Bounds on the spin states of a linear bridge between two e_g¹ ions

The cluster has five orbitals and four electrons, with model parameters in eV:
- ions A and B: orbitals z² and x²−y² at ε = 0, with z² raised by 1; U = 6, J = 1
- ligand L: orbital z at ε = −4; U = 4
Each atom has Σ εᵢnᵢ + U Σ nᵢ↑nᵢ↓, plus Kanamori's (U − 5J/2)nᵢnⱼ − 2J Sᵢ·Sⱼ + J(c†ᵢ↑c†ᵢ↓cⱼ↓cⱼ↑ + h.c.) for each pair of its orbitals. The hopping −t Σσ (c†ᵢσ cⱼσ + h.c.) has t = 0.8 for A(z²)–L(z) and B(z²)–L(z).

E(S) is this finite model's lowest energy with total spin S, measured from −4 eV, the rounded minimum without hopping. Which spin is lowest, and how much of the Hilbert space does a proof need?

Bounds are rounded outwards (lower ones down, upper ones up, after a tiny safety margin that can shift even round values). Unless stated otherwise, differences and percentages come from the printed numbers, and those marked ≤ are rounded up.

Write n(s) for an atom with n electrons and spin s. The atomic multiplets used below are
- A and B: 1(1/2) at 0; 2(1) at 4; 2(0) at 6; 3(1/2) at 15
- L: 0(0) at 0; 1(1/2) at −4; 2(0) at −4

Sort the states of spin S into classes by the multiplet on each atom, merging classes that differ by a symmetry of the bond pattern. If a state's parts have lengths xₖ, then ⟨H⟩ ≥ Σ fₖxₖ² − 2Σ τₖₗxₖxₗ, where fₖ is class k's atomic energy and τₖₗ, for l < k, is the norm of the hopping between two classes. So this comparison matrix's lowest eigenvalue bounds E(S) from below. H also conserves the parity of the electron count in each of {A(z²), L(z), B(z²)}, A(x²−y²) and B(x²−y²), so each parity sector can have its own matrix, and E(S) is at least the least of their bounds. Numerically a lowest state lies in (even, odd, odd) for S = 0 and 1. There the matrix has six classes for S = 0 and six classes for S = 1.

class | A L B | f | τ to earlier rows, S = 0 | τ to earlier rows, S = 1 | x² at the bound, S = 0 | true weight
1 | 1(1/2) 2(0) 1(1/2) | 0 | – | – | 0.895 | 0.895
2 | 2(1) 1(1/2) 1(1/2) | 4 | 1.39 to 1 | 1.39 to 1 | 0.090 | 0.090
3 | 2(0) 1(1/2) 1(1/2) | 6 | 0.800 to 1 | 0.800 to 1 | 0.014 | 0.014
4 | 2(1) 0(0) 2(1) | 12 | 1.13 to 2 | 1.13 to 2 | 0.0007 | 0.0007
5 | 2(1) 0(0) 2(0) | 14 | no such state | 0.800 to 2, 0.800 to 3 | – | –
6 | 2(0) 0(0) 2(0) | 16 | 1.13 to 3 | no such state | 0.00007 | 0.00007
7 | 3(1/2) 0(0) 1(1/2) | 19 | 0.980 to 2, 0.566 to 3 | 0.980 to 2, 0.566 to 3 | 0.0003 | 0.0003

With their entries unrounded, the matrices' lowest eigenvalues are at least −0.539104 and −0.545784. Next, keep all states below a cut in f. Alone they give an upper bound. Keeping their coupling to the rest, whose own block is replaced by floors from its comparison matrix, gives a lower bound. For S = 0 the cuts keep 1, 4, 12, 26 and 34 of 50 states. The last row is a verified diagonalization, and the others took 0.2 s in all.

method | E(0) | E(1)
classes by charge alone | ≥ −0.61889 | ≥ −0.62144
classes by multiplet | ≥ −0.53911 | ≥ −0.54579
classes by multiplet and parity | ≥ −0.53911 | ≥ −0.54579
cut at 1 eV | [−0.540, 0.001] | [−0.546, 0.001]
cut at 3 eV | [−0.540, 0.001] | [−0.546, 0.001]
cut at 6 eV | [−0.540, −0.433] | [−0.540, −0.433]
cut at 10 eV | [−0.53911, −0.52264] | [−0.53872, −0.52264]
cut at 16 eV | [−0.53911, −0.53146] | [−0.53872, −0.53213]
all states | [−0.539104, −0.539103] | [−0.538712, −0.538711]

For S = 0 the multiplet bound in the sector shown is tight to 10⁻⁶ eV before rounding. The ground state is a singlet, as the same diagonalization puts the spins not shown at or above 3.843 eV, and the triplet is 0.391 to 0.393 meV higher. Given its upper bound, the rows down to the cut at 10 eV already exclude the other spin shown. Comparing the bounds by multiplet and parity with each other would wrongly favour S = 1.

With every hopping scaled, the bound by multiplet and parity and a numerical eigenvector give these brackets.

factor | E(0) | E(1) | width/|E(0)|
0.25 | [−0.03645, −0.03644] | [−0.03648, −0.03644] | ≤0.03%
0.5 | [−0.14326, −0.14325] | [−0.14378, −0.14322] | ≤0.01%
1.5 | [−1.11916, −1.11915] | [−1.145, −1.117] | ≤0.01%
2 | [−1.82436, −1.82435] | [−1.884, −1.821] | ≤0.01%